Relaxation rate of a birth–death process with stimulated and spontaneous emission

A count n = 0, 1, 2, … rises by one at rate b(n) = (n + 1) (stimulated and spontaneous emission) and falls by one at rate d(n) = 2n + 6 min(n, 1) (decay + service). Bound the generator's gap Δ, with no cut-off on n.

Bounds are rounded outwards (lower ones down, upper ones up), and the constant B in Hardy's inequality is rounded up. Percentages come from the printed bounds.

For any observable f, the differences f(n+1) − f(n) decay under a tridiagonal matrix whose row n is −d(n), a(n) = b(n) + d(n+1), −b(n+1). Constants drop out, so its lowest level is Δ. A positive trial vector with successive ratios v(n) gives Chen's Barta-type bound Δ ≥ inf κ(n), κ = a(n) − d(n)/v(n−1) − b(n+1)v(n).
With v = 1, κ = 1 for n ≥ 1, and runs 7, 1, 1, 1, 1, 1, …. Its least value is at n = 1, so Δ ≥ 1.
With v = 5/3, κ = (2n + 31)/15 for n ≥ 1, and runs 17/3, 2.2, 7/3, 37/15, 2.6, 41/15, …. Its least value is at n = 1, so Δ ≥ 11/5.

From π(n+1)/π(n) = b(n)/d(n+1), the equilibrium π runs 0.86, 0.11, 0.022, 0.0054, …, with median 0. Hardy's inequality gives Δ ≥ 1/(4B), where B is the largest product of a tail's probability and the resistance Σ1/(πb) between it and the median. From the unrounded π, the largest is 0.0292 × 5.79 for n ≥ 2. So Δ ≥ 1/(4 × 0.17) ≥ 1.47.

To force κ ≥ x, take p(n) = b(n+1)v(n) from the pivots p(n) = a(n) − x − b(n)d(n)/p(n−1):
n | b | d | a | p at x = 3.25, rounded down | at 3.26, up
0 | 1 | 0 | 9 | 5.75 | 5.74
1 | 2 | 8 | 12 | 5.967 | 5.953
2 | 3 | 10 | 15 | 6.722 | 6.701
3 | 4 | 12 | 18 | 7.609 | 7.577
4 | 5 | 14 | 21 | 8.55 | 8.502
5 | 6 | 16 | 24 | 9.521 | 9.449
6 | 7 | 18 | 27 | 10.51 | 10.41
7 | 8 | 20 | 30 | 11.52 | 11.38
8 | 9 | 22 | 33 | 12.56 | 12.35
9 | 10 | 24 | 36 | 13.64 | 13.31
10 | 11 | 26 | 39 | 14.78 | 14.26
11 | 12 | 28 | 42 | 16.01 | 15.18
12 | 13 | 30 | 45 | 17.39 | 16.05
13 | 14 | 32 | 48 | – | 16.83
14 | 15 | 34 | 51 | – | 17.44
15 | 16 | 36 | 54 | – | 17.72
16 | 17 | 38 | 57 | – | 17.29
17 | 18 | 40 | 60 | – | 15.1
18 | 19 | 42 | 63 | – | 6.893
19 | 20 | 44 | 66 | – | −64.92
As p(12) ≥ (6/5)b(13), continue with v = 6/5. Then κ(13 + j) − 3.25 ≥ (8j + 5)/60 ≥ 0, so Δ ≥ 3.25. The pivot −64.92 shows that a finite block has a level at or below 3.26, so Δ ≤ 3.26.

The same two tests, with x optimized:
pivots kept | tail v | Δ ≥ | Δ ≤ | width over the best upper bound | seconds
4 | 3/2 | 2.66 | 4.36 | 52% | 0.01
8 | 11/8 | 3.196 | 3.48 | 8.7% | 0.01
12 | 11/9 | 3.2524 | 3.300 | 1.5% | 0.01
15 | 7/6 | 3.25642 | 3.269 | 0.39% | 0.01
19 | 9/8 | 3.25696 | 3.2587 | 0.053% | 0.01
23 | 10/9 | 3.25699 | 3.25721 | 0.0068% | 0.01
27 | 11/10 | 3.25700 | 3.25703 | <0.001% | 0.02

So 3.25700 ≤ Δ ≤ 3.25703, a width of under 0.001% of the upper bound. Hardy reaches 45% of that bound, and v = 5/3 reaches 68%. The test function n has ⟨b⟩/Var n ≈ 1.18/0.259, about 1.40 times that bound (uncertified).